Delsarte–Yudin bounds for 80 pure states on ℂP² with the Coulomb repulsion 1/r

N = 80 pure states of a system with 3 levels act as classical particles. Unit vectors x and y have the distance r = √(1 − |⟨x,y⟩|²). The energy E sums 1/r over all 3160 pairs, and E₀ is its minimum.

Bounds are rounded outwards (lower ones down, upper ones up). Gaps come from the printed bounds.

With t = |⟨x,y⟩|², a pair has f(t) = 1/(1 − t)^(1/2). The zonal polynomials of ℂP² are P₁ = (3t − 1)/2, P₂ = (10t² − 8t + 1)/3, P₃ = (35t³ − 45t² + 15t − 1)/4, P₄ = (126t⁴ − 224t³ + 126t² − 24t + 1)/5, P₅ = (462t⁵ − 1050t⁴ + 840t³ − 280t² + 35t − 1)/6, … By the addition theorem, each structure factor S_k = 1 + (1/40) Σ_pairs P_k(t) is a sum of squares. For h = Σ c_k P_k,
E = 3200 c₀ − 40 h(1) + Σ_pairs (f − h) + 40 Σ_(k≥1) c_k S_k,
so E₀ ≥ 3200 c₀ − 40 h(1) if h ≤ f and c₁, c₂, … ≥ 0.

Where should h touch f? The uniform moments are ⟨t^j⟩ = 1/3, 1/6, 1/10, 1/15, 1/21, 1/28, … If S₁ to S_m vanished, a particle's 79 partners would have Σ t^j = 80⟨t^j⟩ − 1 = 77/3, 37/3, 7, 13/3, 59/21, 13/7, … up to j = m. Rule m, the Gauss or Radau quadrature for these sums, puts w partners at each root t of a polynomial. As f's derivatives are nonnegative, its Hermite interpolant there is an h ≤ f. Each has c_k ≥ 0, and proves E₀ ≥ 40 Σ w f. The last column is the rule's own 1 + Σ w P_(m+1)(t), which no real configuration can make negative. All entries are calculated from the unrounded t and w.
m | polynomial | t (w) | f(t) | lower bound | S_(m+1)
1 | 237t − 77 | 0.325 (79) | 1.217 | 3845 | −13
2 | t(77t − 37) | 0 (25.59), 0.481 (53.41) | 1.000, 1.387 | 3987.8 | −9.4
3 | 355t² − 266t + 31 | 0.144 (48.03), 0.605 (30.97) | 1.081, 1.591 | 4047.8 | −4.2
4 | t(31t² − 28t + 5) | 0 (11.73), 0.245 (45.04), 0.658 (22.23) | 1.000, 1.151, 1.710 | 4063.48 | −1.9
5 | 77t³ − 81t² + 21t − 1 | 0.061 (23.58), 0.313 (36.56), 0.678 (18.86) | 1.032, 1.206, 1.762 | 4066.87 | 1.8
At m = 6, the rule has a root outside (0, 1). Rule 5 has S₇ = 4.0, S₈ = −1.8, S₉ = 0.54, S₁₀ = 1.9, S₁₁ = 0.73.

For an explicit h of degree 4, round the nodes to 0, 0.25, 0.25, 0.65, 0.65 (doubled where h is tangent). Calculated unrounded and shown to 5 decimals, f's divided differences are
order 0: 1, 1.1547, 1.1547, 1.69031, 1.69031
order 1: 0.6188, 0.7698, 1.33902, 2.41473
order 2: 0.60399, 1.42305, 2.68927
order 3: 1.26009, 3.16554
order 4: 2.93147
h = 1 + 0.6188t + 0.60399t(t − 0.25) + 1.26009t(t − 0.25)² + 2.93147t(t − 0.25)²(t − 0.65)
= 1 + 0.42747t + 1.1099t² − 2.11111t³ + 2.93147t⁴
= 1.31179 + 0.92588 P₁ + 0.6494 P₂ + 0.35433 P₃ + 0.11633 P₄.
Here f − h = t(t − 0.25)²(t − 0.65)² f⁽⁵⁾(ξ)/120 ≥ 0, h(1) = 3.35773 and E₀ ≥ 4063.4.

Rule 5 violates S₈ ≥ 0. Linear programs go further, with h ≤ f proved in interval arithmetic.
degree | k > 5 held at S_k ≈ 0 | nearest shells t (w) with w ≥ 0.01, uncertified | lower bound | next S_k ≤ −0.002 (k ≤ 20) | seconds
8 | 8 | 0.093 (22.44), 0.327 (33.69), 0.68 (18.47) | 4067.07 | S₉ = −1.1 | 0.06
9 | 8, 9 | 0.168 (18.55), 0.349 (27.83), 0.682 (18.07) | 4067.22 | – | 0.07

The best of 1000 numerical descents has, numerically, 80 inequivalent sites, with t from 6×10⁻⁵ to 0.756. Its verified energy gives 4067.22 ≤ E₀ ≤ 4068.44. Random positions average 4213.3, so the correlation energy (the amount that the upper bound saves) is 144.9. Relative to the correlation energy, the gap is 154% at degree 1, 56% at 2, 14% at 3, 3.4% at 4, 1.1% at 5, 0.95% at 8 and 0.84% at 9.

Of the remaining gap of 1.22, Σ (f − h) supplies 61.3% (all shares are uncertified, and from unrounded values). Here the trial's pairs are assigned to the relaxed optimum's nearest shell in t:
r | partners, relaxed | partners, trial | share of gap
0.564 | 18.1 | 19.03 | 51.1%
0.807 | 27.8 | 24 | 7.9%
0.912 | 18.6 | 21.8 | 1.0%
0.982 | 14.6 | 14.18 | 1.3%
The S_k supply 38.7%. Forbidding P_k at degree 9 adds the last column to the relative gap. A 0 means zero within the solvers' tolerance.
k | c_k | relaxed S_k | trial S_k | share of gap | loss
1 | 0.954 | 0 | 3.5×10⁻⁶ | under 0.1% | 500%
2 | 0.716 | 0 | 0.00013 | 0.3% | 129%
3 | 0.448 | 0 | 0.0015 | 2.2% | 47%
4 | 0.208 | 0 | 0.0047 | 3.3% | 11%
5 | 0.0559 | 0 | 0.063 | 11.6% | 2.2%
6 | 0 | 2.3 | 2.8 | 0% | 0
7 | 0 | 2.6 | 1.4 | 0% | 0
8 | 0.00711 | 0 | 0.51 | 12.1% | 0.25%
9 | 0.00463 | 0 | 0.60 | 9.2% | 0.11%

No slack term can exceed the gap, so a ground state has every r ≥ 0.22 (by interval bounds on the last f − h; the trial's least is 0.494) and S₁ ≤ 1.22/(40c₁) ≤ 0.032.